Weighted clusters for the spin-1 bilinear-biquadratic model on a 1/3-depleted body-centred cubic lattice, J = (−0.2, −1, −0.8), b = 2

Spins 1 sit on an infinite body-centred cubic lattice with 1/3 of its sites removed. Its 3D cell has four sites (A1, A2, B1, B2), and B2(0,1,0) is B2 shifted by (0,1,0) cells. Each cell's ten bonds form three symmetry classes:
class 1, J₁ = −0.2: A1–B2, A1–B2(0,1,0), A2–B1, A2–B1(0,−1,0) (making chains)
class 2, J₂ = −1: A1–A2(0,0,−1), A1–A2(0,1,−1) (making chains)
class 3, J₃ = −0.8: A1–B1, A1–B1(1,0,0), A2–B2, A2–B2(−1,0,0) (making chains)
H = Σ J [Sᵢ·Sⱼ + b (Sᵢ·Sⱼ)²] counts each bond once, with b = 2 and ħ = 1. Bound the ground-state energy per site, e.

Bounds are rounded outwards (lower ones down, upper ones up), and a tiny safety margin can shift even round values. Gaps and percentages come from the printed numbers.

Let c₁, c₂, c₃ be the means of ⟨S·S⟩ over each class and q₁, q₂, q₃ those of ⟨(S·S)²⟩ over each class. Then e = −0.2 c₁ − 0.5 c₂ − 0.8 c₃ − 0.4 q₁ − q₂ − 1.6 q₃. One bond has S·S = −2, −1, 1 at total spin 0, 1, 2, with levels −1.2, −0.2, −0.6 in class 1; −6, −1, −3 in class 2; −4.8, −0.8, −2.4 in class 3. Term by term, e ≥ −1.2 − (1/2) × 6 − 4.8 = −9.0000.

Any state bounds e from above. These repeat a unit along the given cell vectors, perhaps with commuting or disjoint gates on top, so that interval arithmetic can evaluate them on the infinite lattice.
optimized unit | repeated by | e ≤
four unentangled spins | (1,0,0) (0,1,0) (0,0,1) | −6 + 10⁻⁶
two 8-site clusters | (2,0,0) (1,0,2) (0,1,0) | −6.1651
one 8-site cluster joined by two 3-site gates | (1,0,1) (1,0,−1) (0,1,0) | −6.2423

For Anderson's cluster bound, spread one cell's total couplings, −0.8 for c₁, −2 for c₂, −3.2 for c₃, −1.6 for q₁, −4 for q₂ and −6.4 for q₃, over the matching terms in a cluster, to make an operator W. Averaged over its symmetry copies, ⟨W⟩ = 4e in the ground state, so e ≥ λ/4 for its lowest eigenvalue λ. The weights can be tuned, and other terms added with weights that cancel over equivalent places, since neither changes that average. These are five of 38 clusters tried with tuned weights, each the best trade-off of bound and simplicity in its size range, except IV, picked as a weaker contrast:
I, A1 with five of its six neighbours: A1, A2(0,0,−1), A2(0,1,−1), B1, B1(1,0,0), B2
II, A1 with its six neighbours: A1, A2(0,0,−1), A2(0,1,−1), B1, B1(1,0,0), B2, B2(0,1,0)
III, a class-3 bond with six of its eight neighbours: A1, B1, A1(−1,0,0), B1(1,0,0), B2, B2(0,1,0), A2(0,0,−1), A2(0,1,−1)
IV, A1 with four of its six neighbours and three further sites: A1, A2(0,0,−1), A2(0,1,−1), B1(0,0,−1), B1, B1(1,0,0), A1(1,0,0), A1(−1,0,0)
V, A1 with its six neighbours and three further sites: A1, A2(0,0,−1), A2(0,1,−1), B1(0,0,−1), B1, B1(1,0,0), B2, B2(0,1,0), A1(1,0,0), A1(−1,0,0)

The table has certified lower bounds on e, with the number of free weights in brackets. The gap is from a row's best bound to the best trial state's energy, relative to 2.2423, that state's depth below the infinite-temperature energy −4.
cluster | sites | bonds by class | equal weights | tuned weights | added pair terms | added four-site terms | gap | seconds
I | 6 | 1+2+2 | −6.6337 | −6.6337 (2) | −6.6337 (4) | −6.6337 (7) | 17% | <0.1
II | 7 | 2+2+2 | −6.5650 | none free | none free | none free | 14% | <0.1
III | 8 | 2+2+3 | −6.7200 | −6.5319 (4) | −6.5265 (8) | −6.5265 (28) | 13% | 1
IV | 8 | 2+2+4 | −7.0107 | −6.6486 (2) | none free | none free | 18% | 0.7
V | 10 | 4+2+4 | −6.8473 | −6.4947 (4) | −6.4668 (6) | not run | 10% | 13
On V, tuned weights close 58% of the gap from −6.8473 and added pair terms 4.6%. The 7 sites of II beat the 8 of IV by 0.0836.

Number the sites of III from 1 to 8. Each row's terms share its weight evenly.
for | terms | equal weight | mean in a ground state of that W | tuned weight
c₁ | 1–5, 1–6 | −0.8 | −0.145 | −0.8
c₂ | 1–7, 1–8 | −2 | −0.497 | −2
c₃ | 1–2 | −16/15 | −0.177 | −3.5
c₃ | 1–4 | −16/15 | −0.549 | 0.7
c₃ | 2–3 | −16/15 | −1.692 | −0.4
q₁ | 1–5, 1–6 | −1.6 | 2.106 | −1.6
q₂ | 1–7, 1–8 | −4 | 2.481 | −4
q₃ | 1–2 | −32/15 | 1.872 | −4.9
q₃ | 1–4 | −32/15 | 2.536 | −0.7
q₃ | 2–3 | −32/15 | 3.690 | −0.8
Equal weights let q₃ be 1.872 on 1–2 but 3.690 on the equivalent 2–3. Tuning gives these two terms the weights −4.9 and −0.80, and both means become 2.502 in a mixture of the tuned W's lowest states. For total Sᶻ = 0, 1, 2, 3, 4, W's lowest levels are −26.1289, −25.9422, −25.9422, −25.4265, −25.4265, and no other sector goes below the least of them. With these rounded weights, interval Cholesky factorization proves W ≥ −26.1289, so e ≥ −6.5323. The table's −6.5319 comes from a separate certificate, with the weights tuned to seven decimals.

That optimum still tells apart operators that the lattice makes equivalent. Added terms equalize the set below, the best of up to four tried, using one of the four further free weights.
added terms | mean beforehand | weight
S·S on 2–5, 2–6 | −0.134 | 0.2
S·S on 4–5, 4–6 | −0.328 | −0.2
The ten earlier weights are now −0.8, −2, −4.2, 1.2, −0.2, −1.6, −4, −5.5, −0.2, −0.7. With this rounding, W ≥ −26.1070, so e ≥ −6.5268, a gain of 0.0055. The table's −6.5265 comes from a separate certificate, with all eight free weights tuned to seven decimals.

The best lower bound is the table's entry for V with added pair terms, whose certificate isn't printed. So −6.4668 ≤ e ≤ −6.2423, which is 0.2423 to 0.4668 below the unentangled state's −6. Diagonalizing 12 sites with periods (1,1,0) (1,−1,1) (0,1,1) gives an uncertified −6.4098.
uncertified mean | optimum of cluster V | best trial state | difference × coefficient in e
c₁ | −0.1339 | 0.0000 | −0.0268
c₂ | −0.3513 | −0.3172 | −0.0171
c₃ | −0.4763 | −0.3781 | −0.0786
q₁ | 2.0354 | 1.8977 | 0.0551
q₂ | 2.3288 | 2.2283 | 0.1005
q₃ | 2.4420 | 2.3226 | 0.1910
The last column adds up to 0.2241, which differs from cluster V's gap of 0.2245 owing to rounding.

Retuning cluster III, without added terms, at other values of b gives these bounds, beside some of its uncertified means:
b | e ≥ | q₁ | q₂ | q₃
0.5 | −2.2501 | 1.00 | 1.00 | 1.00
1 | −3.0001 | 1.79 | 1.79 | 1.79
1.5 | −4.7494 | 2.12 | 2.34 | 2.44
2.5 | −8.3271 | 2.00 | 2.34 | 2.54
3 | −10.1284 | 1.97 | 2.33 | 2.56
4 | −13.7402 | 1.94 | 2.31 | 2.59
Used as a trial state at another b, the original ground state has energy e + (−0.2 q₁ − 0.5 q₂ − 0.8 q₃)(b − 2), which can't be below that row's bound. Since e ≤ −6.2423, b = 4 gives 0.2 q₁ + 0.5 q₂ + 0.8 q₃ ≤ (−13.7402 + 6.2423)/(−2) ≤ 3.749 and b = 1 gives 0.2 q₁ + 0.5 q₂ + 0.8 q₃ ≥ (−3.0001 + 6.2423)/1 ≥ 3.242.